Choosing N-representability conditions beyond P, Q and G: 12 electrons in 8 orbitals of thionyl imide with its S–O bond stretched to 2.80 Å

Thionyl imide (HNOS, SMILES N=S=O), with its S–O bond stretched from 1.44 to 2.80 Å. It lies in the xy plane. Bond lengths in Å: N–S 1.52. We keep 12 electrons in 8 atom-centred combinations of RHF/cc-pVDZ orbitals, and freeze the other 20. They are 1 = s(S), 2 = sp(N), 3 = p(O), 4 = pz(O), 5 = pz(N), 6 = pz(S), 7 = p(S), 8 = p′(O).

H = Σ h_pq E_pq + ½ Σ (pq|rs)(E_pq E_rs − δ_qr E_ps), where E_pq = a_p†a_q + b_p†b_q, and a and b annihilate up and down electrons. Our bounds are for this finite model, defined by these rounded integrals, with h_pq = h_qp, (pq|rs) = (qp|rs) = (rs|pq) and all others zero. Repulsion integrals under 2 were replaced by their mean field. All energies are in millihartree.
h11 = −4152, h22 = −3837, h33 = −4159, h44 = −4158, h55 = −3735, h66 = −3718, h77 = −3769, h88 = −4223, h12 = 45, h13 = 5, h17 = −155, h18 = −8, h27 = −87, h28 = 5, h38 = −4, h45 = −3, h56 = −91, h78 = 3
(11|11) = 565, (11|22) = 245, (11|33) = 196, (11|44) = 195, (11|55) = 266, (11|66) = 470, (11|77) = 479, (11|88) = 205, (22|22) = 770, (22|33) = 148, (22|44) = 148, (22|55) = 635, (22|66) = 282, (22|77) = 272, (22|88) = 152, (33|33) = 797, (33|44) = 718, (33|55) = 144, (33|66) = 179, (33|77) = 196, (33|88) = 721, (44|44) = 798, (44|55) = 144, (44|66) = 180, (44|77) = 196, (44|88) = 721, (55|55) = 709, (55|66) = 313, (55|77) = 291, (55|88) = 148, (66|66) = 486, (66|77) = 429, (66|88) = 186, (77|77) = 483, (77|88) = 207, (88|88) = 804
(12|12) = 2, (15|15) = 2, (16|16) = 91, (17|17) = 100, (25|25) = 73, (26|26) = 2, (27|27) = 3, (34|34) = 40, (38|38) = 40, (48|48) = 40, (56|56) = 7, (67|67) = 27, (78|78) = 2
(11|27) = −6, (11|38) = 2, (11|56) = −9, (22|12) = −5, (22|17) = 9, (22|27) = 2, (22|28) = −2, (22|56) = −16, (33|12) = −2, (33|17) = 34, (33|18) = 12, (33|27) = −2, (33|28) = −3, (33|45) = 2, (33|46) = −3, (33|78) = 11, (44|12) = −2, (44|17) = 34, (44|18) = 12, (44|27) = −2, (44|28) = −3, (44|45) = 2, (44|46) = −3, (44|78) = 11, (55|12) = −6, (55|18) = −2, (55|27) = 9, (55|56) = −11, (66|12) = −5, (66|27) = 3, (66|56) = 2, (66|78) = 2, (77|12) = −5, (77|18) = −3, (88|12) = −3, (88|17) = 39, (88|18) = 14, (88|27) = −3, (88|28) = −3, (88|45) = 2, (88|46) = −3, (88|78) = 12
(12|17) = −6, (15|16) = −9, (15|25) = −3, (16|25) = 7, (16|26) = −4, (16|48) = −2, (17|27) = −3, (17|78) = −5, (25|26) = −7, (25|67) = 2, (27|56) = 2

How cheaply can we bound the energy E of the lowest singlet to within 1.5? The variational 2-RDM (two-electron reduced density matrix) lower bound, or bootstrap, is a semidefinite program. Its unknowns are the one- and two-body moments (expectation values), and it minimizes ⟨H⟩ under conditions that the true state meets. The moments that it finds, the minimizer, need not be those of any state. They can be taken real, and averaged over spin rotations and the changes of orbitals' signs that leave H unchanged. We start with the sum rules ⟨N⟩ = 12, ⟨E_pq N⟩ = 12⟨E_pq⟩ and ⟨S²⟩ = 0, and with ⟨O†O⟩ ≥ 0 for every O that removes two electrons (the P condition), adds two (Q) or moves one (G). At each step we try further conditions, going on to larger ones, up to a limit, if none gains much. We shortlist them by their results, and from that list keep the cheapest that meets the target, or else the cheapest that gains at least three quarters as much as the best.

For orbital 1, say, α1 = a1†a1, β1 = b1†b1, α1′ = 1 − α1, n1 = E11, m1 = 2 − n1, q1 = n1 − 1, S1 is its spin, and z1 and s1 project on zero and single occupation. A configuration lists the number of electrons in each orbital. The upper bound comes from a trial state, here the lowest singlet eigenvector, at −27371.81. Its main configurations, with their weights rounded down, are 22211211 58.1%, 22212111 13.6%, 21212121 8.0%, 21211221 7.2%, 22221120 4.1%, 22211202 1.9%. Numbers are computed in floating point unless they are called proved. Proved bounds are rounded outwards. Unproved energies and gains can be off by 1 in their last digit, as we round them so that they add up. Working uses the printed numbers, an expectation value given without working uses the unrounded moments, and a 0 may be a small number rounded.

Step 1. P, Q and G give −27390.77, which leaves a gap of 18.96. We show a few of the moments, rounded, in units of 10⁻³. We mostly pick ones that differ a lot from the trial state's, or that a test below depends on.
moment | meaning | trial state | minimizer
m6 | holes in pz(S) | 312 | 497
q5 | excess electrons in pz(N) | 227 | 176
q5m6 | excess electrons in pz(N) times holes in pz(S) | 249 | 287
S4·S5 | spin correlation of pz(O) and pz(N) | −395 | −286
S5·S6 | spin correlation of pz(N) and pz(S) | −47 | −157
E46 | an electron from pz(S) to pz(O) | 133 | 180
E56 | an electron from pz(S) to pz(N) | 451 | 545
Against the trial state, the minimizer changes the terms of H that move no electrons by +0.8. Among the others, it saves most on moving an electron from pz(S) to pz(N) (−23.2).

Erdahl's T1 condition is ⟨O†O + OO†⟩ ≥ 0 for any sum O of products of three annihilators. The three-body terms cancel. T2 is like T1, but for products of a creator followed by two annihilators. The negative eigenvalues of the whole T1 matrix, over spin orbitals, add up to −423 in those units, with most weight on products of the orbitals 448 (12%), 556 (10%), 488 (9%) and 788 (7%). Those of T2 add up to −2828, led by 7†48 (4%), 4†78 (3%), 7†44 (3%) and 4†56 (2%).

To find the numbered tests, we scan thousands of simple inequalities at the minimizer, and pick a few that it breaks, favouring short ones with a large estimated gain.

(1) X = m6 − q5, or 3 less the electrons in pz(N) and pz(S), takes integer values, so X² ≥ X.
⟨X⟩ = ⟨m6 − q5⟩ = 497 − 176 = 321
⟨X²⟩ = ⟨1 + m6 − s5 + 2 z6 − 2 q5m6⟩ = 1000 + 497 − 744 + 2(22) − 2(287) = 223
⟨½X(X − 1)⟩ = ½(223) − ½(321) = −49, which is impossible. The trial state gives 0.6.

(2) This tests the amplitude for moving an electron from pz(S) to pz(N) with the T1 operators u = a5b5a6 and v = a5a6b6, writing (u,v) for ⟨u†v + vu†⟩.
(u,u) = ⟨α5β5α6 + α5′β5′α6′⟩ = ⟨½ + ½ q5 − ½ s5 − ½ q5m6⟩ = 500 + ½(176) − ½(744) − ½(287) = 72.5
(v,v) = ⟨α5α6β6 + α5′α6′β6′⟩ = ⟨½ + ½ q5 − ½ m6 + z6 − ½ q5m6⟩ = 500 + ½(176) − ½(497) + 22 − ½(287) = 218
(u,v) = ⟨−b5†b6α5 + b5†b6α6′⟩ = ⟨−½ E56n5 + ½ E56m6⟩ = −½(415) + ½(95) = −160
For O = 2u + v, (O,O) = 4(72.5) + 218 + 4(−160) = −132, which is impossible. The trial state gives 50.

Braces limit O to some orbitals. Three sets in braces give the orbitals for each of O's three factors. Doublet or quartet limits O to that spin. We can ask that a few orbitals have a positive reduced density matrix, with only the electron numbers and spins that the other orbitals can complete. Its higher moments are new unknowns, shared with any other condition on those orbitals.
A condition's cost is its number of Lagrange multipliers: one for an equation or inequality, and r(r + 1)/2 for each spin block with r rows, which makes 6304 for P, Q and G. Its least eigenvalue is that of its matrix at the current minimizer, in the moments' units, with a row for each distinct product of operators. Its gain is the rise in the bound when we add it and solve again. A density matrix has a row for each allowed state. Higher moments are chosen to make the least eigenvalue as large as possible, even where kept conditions share them.
To search for good orbitals for a type of condition, we estimate the gains of many choices, solve with up to three of the most promising, and list the best. Other candidates may just take the orbitals of a numbered test. In all we solve with 11 conditions, and list 7.
condition | cost | least eigenvalue | gain
(2) with any coefficients | 3 | −31 | 3.25
density matrix of {5,6} | 15 | −7.6 | 4.11
(1) for every choice of orbitals | 28 | – | 4.39
T1 on {2,5,6,7} | 220 | −31 | 3.87
doublet T1 on {2,6}{5,6}{2,5,7,8} | 253 | −31 | 3.67
T1 on {2,6}{2,5,6}{5,6,7,8} | 328 | −31 | 3.67
doublet T2 on {2,7,8}†{4,5,6}{4,5,6} | 378 | −48 | 0.99
We keep the density matrix of {5,6}, and the gap falls to 14.85.

Step 2.
moment | meaning | trial state | minimizer
q4m6 | excess electrons in pz(O) times holes in pz(S) | 71 | 271
q4q8 | excess electrons in pz(O) times excess electrons in p′(O) | −57 | −166
q7q8 | excess electrons in p(S) times excess electrons in p′(O) | −73 | −172
S5·S6 | spin correlation of pz(N) and pz(S) | −47 | −205
E56 | an electron from pz(S) to pz(N) | 451 | 576

The negative eigenvalues of T1 add up to −473, led by 567 (10%), 788 (9%), 488 (8%) and 448 (6%). Those of T2 add up to −3469, led by 4†78 (4%), 7†48 (3%), 8†45 (3%) and 7†78 (2%).

(3) An odd number of electrons in p(O), pz(N) and pz(S) leaves a net spin. With Y = m3 − 2 q4 − q5 + m6 and T = S3 + S5 + S6, Y + 2Tz is odd, so its square is at least 1, and averaging over rotations gives 3Y² + 4T² ≥ 3.
⟨Y²⟩ = ⟨5 + m3 + m6 + 2 z3 − 4 s4 − s5 + 2 z6 − 4 m3q4 − 2 m3q5 + 2 m3m6 + 4 q4q5 − 4 q4m6 − 2 q5m6⟩ = 5000 + 41 + 515 + 2(11) − 4(727) − 745 + 2(35) − 4(41) − 2(9) + 2(22) + 4(−18) − 4(271) − 2(242) = 217
⟨T²⟩ = ⟨¾ s3 + ¾ s5 + ¾ s6 + 2 S3·S5 + 2 S3·S6 + 2 S5·S6⟩ = ¾(18) + ¾(745) + ¾(445) + 2(−15) + 2(−7) + 2(−205) = 452
⟨3Y² + 4T² − 3⟩ = 3(217) + 4(452) − 3000 = −541, which is impossible. The trial state gives 173. Mixing in 541/714 ≈ 76% of the trial state would repair it, so alone it can close at most that much of the gap.

(4) This tests the amplitude for moving two electrons from pz(O) to p(S) and p′(O) with the T1 operators u = a7a8b8, v = a2a8b8 and w = a4b4a8.
(u,u) = ⟨α7α8β8 + α7′α8′β8′⟩ = ⟨½ − ½ s8 + ½ q7q8⟩ = 500 − ½(776) + ½(−172) = 26
(v,v) = ⟨α2α8β8 + α2′α8′β8′⟩ = ⟨½ + ½ q8 − ½ s8 − ½ m2q8⟩ = 500 + ½(−1) − ½(776) − ½(39) = 92
(w,w) = ⟨α4β4α8 + α4′β4′α8′⟩ = ⟨½ − ½ s4 + ½ q4q8⟩ = 500 − ½(727) + ½(−166) = 53.5
(u,v) = ⟨−a7†a2 + a7†a2α8 + a7†a2β8⟩ = ⟨½ E72q8⟩ = ½(68) = 34
(u,w) = ⟨−a7†b8†b4a4⟩ = ⟨−½ E74E84⟩ = −½(−95) = 47.5
(v,w) = ⟨−a4†b4†b8a2⟩ = ⟨−½ E42E48⟩ = −½(43) = −21.5
For O = 2u − v − w, (O,O) = 4(26) + 92 + 53.5 − 4(34) − 4(47.5) + 2(−21.5) = −119.5, which is impossible. The trial state gives 68.

(5) X = q4 + q8 − m3, the electrons in p(O), pz(O) and p′(O) less 4, takes integer values, so X² ≥ X.
⟨X⟩ = ⟨q4 + q8 − m3⟩ = 227 + (−1) − 41 = 185
⟨X²⟩ = ⟨2 + m3 + 2 z3 − s4 − s8 − 2 m3q4 − 2 m3q8 + 2 q4q8⟩ = 2000 + 41 + 2(11) − 727 − 776 − 2(41) − 2(29) + 2(−166) = 88
⟨½X(X − 1)⟩ = ½(88) − ½(185) = −48.5, which is impossible. The trial state gives 7.9.

We solve with 11 conditions, and list 9.
condition | cost | least eigenvalue | gain
(3) alone | 1 | – | 0.23
T1 on {4,5,6} | 37 | −4.6 | 0.05
T1 on {8}{4,8}{2,4,7} | 39 | −24 | 0.07
(5) for every choice of orbitals | 56 | – | 5.29
density matrix of {3,4,8} | 91 | −3.0 | 4.82
T1 on {2,4,7,8} | 220 | −30 | 0.11
T1 on {2,6,7}{5,6,8}{5,6,8} | 328 | −29 | 0.96
doublet T2 on {4,5,6}†{2,7,8}{2,7,8} | 378 | −47 | 0.42
quartet T2 on {2,4,7,8}†{7,8}{2,4,5,8} | 406 | −40 | 0.84
We keep (5) for every choice of orbitals, and the gap falls to 9.56.

Step 3. The unit is now 10⁻⁴.
moment | meaning | trial state | minimizer
s4 | pz(O) singly occupied | 9141 | 7646
q7q8 | excess electrons in p(S) times excess electrons in p′(O) | −731 | −1475
S5·S6 | spin correlation of pz(N) and pz(S) | −466 | −1520
E56 | an electron from pz(S) to pz(N) | 4507 | 5334
E74E84 | electrons from pz(O) to p(S) and from pz(O) to p′(O) | −131 | −1230

The negative eigenvalues of T1 add up to −5099, led by 448 (9%), 567 (8%), 788 (8%) and 578 (6%). Those of T2 add up to −37492, led by 4†78 (3%), 4†57 (3%), 7†48 (3%) and 8†45 (3%).

(6) This tests the amplitude for moving two electrons from pz(O) to p(S) and p′(O) with the T1 operators u = a7a8b8, v = a4b4a8, w = a2a8b8 and x = a3b3a8.
(u,u) = ⟨α7α8β8 + α7′α8′β8′⟩ = ⟨½ − ½ s8 + ½ q7q8⟩ = 365
(v,v) = ⟨α4β4α8 + α4′β4′α8′⟩ = ⟨½ − ½ s4 + ½ q4q8⟩ = 511
(w,w) = ⟨α2α8β8 + α2′α8′β8′⟩ = ⟨½ + ½ q8 − ½ s8 − ½ m2q8⟩ = 824
(x,x) = ⟨α3β3α8 + α3′β3′α8′⟩ = ⟨½ − ½ m3 + ½ q8 + z3 − ½ m3q8⟩ = 4477
(u,v) = ⟨−a7†b8†b4a4⟩ = ⟨−½ E74E84⟩ = 615
(u,w) = ⟨−a7†a2 + a7†a2α8 + a7†a2β8⟩ = ⟨½ E72q8⟩ = 184
(u,x) = ⟨−a7†b8†b3a3⟩ = ⟨−½ E73E83⟩ = 599
(v,w) = ⟨−a4†b4†b8a2⟩ = ⟨−½ E42E48⟩ = −287
(v,x) = ⟨a4†b4†b3a3⟩ = ⟨½ E43²⟩ = 195
(w,x) = ⟨−a2†b8†b3a3⟩ = ⟨−½ E23E83⟩ = −274
For O = 5u − 4v − 2w − x, (O,O) = 25(365) + 16(511) + 4(824) + 4477 − 40(615) − 20(184) − 10(599) + 16(−287) + 8(195) + 4(−274) = −13324, which is impossible. The trial state gives 8257. So alone it can close at most 13324/21581 ≈ 62% of the gap.

T2′ extends T2 by letting each of its two squares add its own single annihilators, on any of the same orbitals, to O.
(7) This tests the amplitude for moving two electrons from pz(O) to p(S) and p′(O) with the T2′ operators u = E74a4, v = q4a8, w = n7a8 and x = q3a8.
(u,u) = ⟨½ − ½ s4 − ½ q4q7⟩ = 317
(v,v) = ⟨1 − s4⟩ = 2354
(w,w) = ⟨2 + 2 q7 − s7⟩ = 20046
(x,x) = ⟨1 − m3 + 2 z3⟩ = 9765
(u,v) = ⟨−E74E84⟩ = 1230
(u,w) = ⟨½ E74E84⟩ = −615
(u,x) = 0
(v,w) = ⟨q4 + q4q7⟩ = 3599
(v,x) = ⟨q4 − m3q4⟩ = 1288
(w,x) = ⟨1 − m3 + q7 − m3q7⟩ = 12245
For O = 3u − 2v + w − x, (O,O) = 9(317) + 4(2354) + 20046 + 9765 − 12(1230) + 6(−615) − 6(0) − 4(3599) + 4(1288) − 2(12245) = −10104, which is impossible. The trial state gives 2924. So alone it can close at most 10104/13028 ≈ 78% of the gap.

We solve with 38 conditions, and list 12. From a long list like this one we also drop some at random, but never the best of all.
condition | cost | least eigenvalue | gain
(6) alone | 1 | – | 0.12
(7) alone | 1 | – | 0.19
(7) with any coefficients | 10 | −679 | 0.21
(6) with any coefficients | 10 | −310 | 0.14
density matrix of {3,4,8} | 91 | 0 | 0.00
density matrices of {2,5,6}, {4,5,6}, {4,7,8} and {5,6,7} | 364 | −72 | 1.97
T1 on {7,8}{4,5,6,8}{4,5,6,8} | 451 | −445 | 0.37
T1 on {5,6,8}{2,4,5,7}{2,4,6,7,8} | 2020 | −521 | 1.29
T1 on {2,4,5,7}{3,5,6,8}{2,3,4,6,7,8} | 5217 | −536 | 1.37
T2′ on {4,5,6,7,8} | 10455 | −935 | 2.05
T2′ on {2,4,5,6,7,8}†{4,5,6,7,8}{4,5,6,7,8} | 15033 | −1072 | 3.10
all of T1 | 15792 | −574 | 1.60
The last addition has cut the gain of the density matrix of {3,4,8} from 4.82 to 0.00. We keep T2′ on {2,4,5,6,7,8}†{4,5,6,7,8}{4,5,6,7,8}, and the gap falls to 6.46.

Step 4.
moment | meaning | trial state | minimizer
q4 | excess electrons in pz(O) | 716 | 1836
s4 | pz(O) singly occupied | 9141 | 7895
S5·S6 | spin correlation of pz(N) and pz(S) | −466 | −1182
E56 | an electron from pz(S) to pz(N) | 4507 | 5139
E87 | an electron from p(S) to p′(O) | −3334 | −4061
Against the trial state, the minimizer changes the terms of H that move no electrons by +17.0. Among the others, it saves most on moving an electron from pz(S) to pz(N) (−16.0), then an electron from p(S) to p′(O) (−6.1).

The negative eigenvalues of T1 add up to −319, led by 578 (18%), 567 (13%), 788 (11%) and 678 (8%). Those of T2 add up to −6687, led by 4†56 (4%), 4†78 (4%), 8†57 (3%) and 7†78 (3%).

condition | cost | least eigenvalue | gain
T1 on {3,5,6,8}{4,5,6,7,8}{2,3,4,6,7,8} | 5545 | −68 | 0.07
quartet T2 on {2,4,7,8}†{1,3,4,5,6,7,8}{2,3,4,5,6,7,8} | 6328 | −95 | 0.31
quartet T2 on {1,4,5,6,7,8}†{2,3,5,6,7,8}{1,3,4,5,6,7,8} | 13203 | −101 | 0.42
doublet T1 | 14196 | −82 | 0.09
all of T1 | 15792 | −82 | 0.09
T2′ on {2,4,5,6,7,8} | 30201 | −167 | 2.20
T2 on {2,4,5,7,8}†{1,2,4,5,7}{2,3,6,7,8} | 32670 | −94 | 0.31
We keep T2′ on {2,4,5,6,7,8}, and the gap falls to 4.26.

In one more step we solve with 2 conditions, but the one that we would keep narrows the gap by only 2%. We stop without it.

These four additions cost 45305, and fall short of the target. Leaving out each addition in turn would lose 0.30, 4.60, 0.00 and 2.20. For comparison, P, Q and G would leave 13.89 with all of T1 at a cost of 15792, or 13.03 with all of T2′ at a cost of 164856.

For the conditions that we kept, the Lagrange multipliers write H as a constant plus terms with nonnegative expectation values (a sum-of-squares certificate, too long to print). Rounding them and the trial state, checking in exact arithmetic and rounding the result outwards proves −27376.07 ≤ E ≤ −27371.81.
Evaluating the certificate in the trial state shows where the remaining gap is, rounded so as to add up: 0.47 in Q, 1.10 in G, 0.11 in the density matrix of {5,6}, 1.38 in (5) for every choice of orbitals and 1.20 in T2′ on {2,4,5,6,7,8}. The other conditions have under 0.01 each.